Glauber dynamics of a lattice gas on the anisotropic triangular lattice

Every site of the anisotropic triangular lattice (each site has 4 slanted bonds and 2 horizontal bonds) has a particle (●) or none (○). A configuration's weight has a factor 1/3 per slanted bond with both ends occupied, 0 per horizontal bond with both ends occupied and 1/3 per particle. At rate 1 each site is redrawn given the rest. Bound the generator's least nonzero decay rate Δ, for all large periodic systems whose sides are multiples of 6 cells.

All bounds and ranges are rounded outwards (lower limits down, upper ones up). The percentage width comes from the printed bounds.

Dobrushin's bound. A one-site difference between two coupled copies heals at rate 1. It spreads to a neighbour no faster than its influence, the total variation by which it changes that neighbour's law. So Δ ≥ 1 − Σ influence. Throughout, outside neighbours are treated as independent, even if shared or adjacent, which only adds cases. A site's law, as one neighbour (the partner) changes, with one row for each value of its odds:
other neighbours | odds ●:○ without the partner | P(●) if the partner is ●, ○ | influence
slanted bond:
slanted ●●●, horizontal ●● | 0:1 | 0, 0 | 0
slanted ●●●, horizontal ○○ | 1:81 | 1/244, 1/82 | 81/10004
slanted ●●○, horizontal ○○ | 1:27 | 1/82, 1/28 | 27/1148
slanted ●○○, horizontal ○○ | 1:9 | 1/28, 1/10 | 9/140
slanted ○○○, horizontal ○○ | 1:3 | 1/10, 1/4 | 3/20
horizontal bond:
slanted ●●●●, horizontal ● | 0:1 | 0, 0 | 0
slanted ●●●●, horizontal ○ | 1:243 | 0, 1/244 | 1/244
slanted ●●●○, horizontal ○ | 1:81 | 0, 1/82 | 1/82
slanted ●●○○, horizontal ○ | 1:27 | 0, 1/28 | 1/28
slanted ●○○○, horizontal ○ | 1:9 | 0, 1/10 | 1/10
slanted ○○○○, horizontal ○ | 1:3 | 0, 1/4 | 1/4
Here 1 − (4·0.15 + 2·1/4) is −1/10, so it fails.

Pairs. Minus the generator is a sum H of projectors hₓ = 1 − (conditional average over site x), which commute unless adjacent, so H² ≥ H + Σ{h,h′} over bonds. Also {h,h′} ≥ −c(h + h′), with c the two sites' maximal correlation given the rest. The largest distinct values:
bond | their odds without each other | joint weights | c²
slanted | 1:3, 1:3 | [[1,9], [9,27]] | 54²/(10·36·10·36) = 9/400
horizontal | 1:3, 1:3 | [[0,1], [1,3]] | 1²/(1·4·1·4) = 1/16
So the largest c on each bond equals the largest influence, and this gains nothing on Dobrushin.

The coefficient of h may depend on the other sites, which h leaves alone. An exact check shows {h,h′} + ah + a′h′ ≥ 0 with these a, listed by the site's odds without its partner, for partner ●, ○ (a dash where h vanishes):
slanted bond: 1:81 → 0.434, 0.861; 1:27 → 1, 0.012; 1:9 → 0.4, 0.051; 1:3 → 0.54, 0.099
horizontal bond: 1:243 → –, 0.883; 1:81 → –, 0.883; 1:27 → –, 0.036; 1:9 → –, 0.101; 1:3 → –, 0.251
Over its bonds, a site's a add up to 2·0.012 + 2·0.4 + 2·0.036 = 0.896 amid slanted ●●○○, horizontal ○○; 3·0.051 + 0.54 + 2·0.101 = 0.895 amid slanted ●○○○, horizontal ○○; 4·0.099 + 2·0.251 = 0.898 amid slanted ○○○○, horizontal ○○. Leaving out cases in which two neighbours exclude each other, the largest possible sum is 0.898, so Δ ≥ 0.102.

Clusters. A semidefinite program shares the products in H² among the bonds and the connected sets of k sites, so that each set's Σb{h,h′} + Σah is ≥ 0 for every boundary. Then Δ ≥ 1 − Σa, summed over the sets that contain a site, amid neighbours that do not exclude each other.
k | shapes | boundary cases | Δ ≥ (each a constant) | Δ ≥ (each a depends on the neighbours) | unknowns in the latter | seconds
2 | 2 | 34 | fails (≈ −0.10) | 0.107 | 13 | 0.03
3 | 4 | 406 | 0.409 | 0.455 | 84 | 0.3
Without the positive products of non-neighbours, k = 3 gives 0.455.

Upper bound. Δ ≤ ⟨H²⟩/⟨H⟩ for any test function. Take Σεₓuₓ, with u = 1, 0 on ●, ○ and ε having phases in multiples of π/3 whose differences have mean cosine −1/2 on slanted bonds and −1/2 on horizontal bonds (averaging over the pattern's symmetric images gives every such bond that mean). With dₓ = hₓuₓ, the ratio is 1 + 2Σ_bonds Re(ε*ε′)⟨dd′⟩/Σ_sites |ε|²⟨d²⟩. Each average lies between its extremes over all boundary conditions of a surrounding patch:
patch | ⟨d²⟩ | ⟨dd′⟩ slanted | ⟨dd′⟩ horizontal | Δ ≤
10 sites (0.03 s) | 0.082 to 0.18 | 0.0074 to 0.025 | 0.0123 to 0.036 | 0.850
14 sites (0.05 s) | 0.082 to 0.161 | 0.0074 to 0.0207 | 0.0123 to 0.029 | 0.832
20 sites (1 s) | 0.083 to 0.11 | 0.0074 to 0.0156 | 0.0124 to 0.0242 | 0.753
Per cell, the last is 1 + (−2·0.0074 − 0.0124)/(0.11). So 0.455 ≤ Δ ≤ 0.753, a width of 40% of the upper bound.